Proving the ground-state spin of a seven-site cluster with 11 bonds as a hopping varies

The seven sites have one orbital each, and the 11 bonds are 1–2–…–7, 1–5, 1–6, 2–6, 3–6 and 4–6. The Hamiltonian is H = −Σ tᵢⱼhᵢⱼ + U Σ nᵢ↑nᵢ↓, where hᵢⱼ = Σσ (c†ᵢσ cⱼσ + h.c.) hops along a bond. The hopping tᵢⱼ is 0.5 on 6–7, and 1 on the other bonds, with U = 4.

Let H(λ) be this Hamiltonian with the hopping on 1–2, 1–5, 2–3, 3–4 and 4–5 multiplied by λ. E(S) is the finite model's lowest energy with seven electrons and total spin S. Which spin is lowest at each point of 0.2 ≤ λ ≤ 0.8?

Lower bounds are rounded down, intervals where the spin is proved are rounded inwards, and those that contain a crossing outwards. Percentages come from the printed intervals.

Values on a grid prove nothing in between, but each E is a minimum of functions linear in λ, and so is concave. It therefore lies above the chord through any two lower bounds, between their points, and below the straight line ⟨H(λ)⟩ of any one trial state, whose slope is that state's hopping energy on the scaled bonds per unit λ. The lower bounds below come from verified Cholesky factorizations (the numbers of multiplets are 784 for S = 1/2 and 48 for S = 5/2; 1.4 s in all), and the lines from the lowest state at each point, rounded upwards.

λ | E(1/2) ≥ | line above E(1/2) | E(5/2) ≥ | line above E(5/2) | other spins ≥
0.2 | −2.1537 | −2.0412 − 0.562λ | −2.4434 | −2.428 − 0.0765λ | −2.3831
0.4 | −2.3878 | −1.3745 − 2.5331λ | −2.4665 | −2.4047 − 0.1541λ | −2.4065
0.43 | −2.4659 | −1.3187 − 2.6676λ | −2.4713 | −2.3998 − 0.1658λ | −2.4150
0.432 | −2.4712 | −1.3149 − 2.6762λ | −2.4716 | −2.3995 − 0.1666λ | −2.4173
0.8 | −3.6896 | −0.6388 − 3.8133λ | −2.5600 | −2.3077 − 0.3152λ | −2.9854

The lines above E(5/2) from λ = 0.2 and 0.4 meet at λ ≈ 0.3003, at a height of −2.4510. The nearest rival chord, under the other spins, is at −2.3948 there and clears both ends too, so S = 5/2 on that whole interval. The points were chosen one at a time, each near the middle of a long stretch that was still open. Using every interval's chords and the lines from its two ends, they decide this much:

point added | proved | share of the range left open
0.2 and 0.8 | S = 5/2 on (0.2, 0.264); S = 1/2 on (0.55, 0.8) | 48%
0.4 | S = 5/2 on (0.2, 0.425); S = 1/2 on (0.435, 0.8) | 1.7%
0.43 | S = 5/2 on (0.2, 0.4316); S = 1/2 on (0.4323, 0.8) | 0.12%
0.432 | S = 5/2 on (0.2, 0.43208); S = 1/2 on (0.43224, 0.8) | 0.027%

The sextet and the doublet cross somewhere in 0.43208 ≤ λ ≤ 0.43224. At λ = 0.432 their lines' slopes are −0.1666 and −2.6762, so raising λ favours the doublet.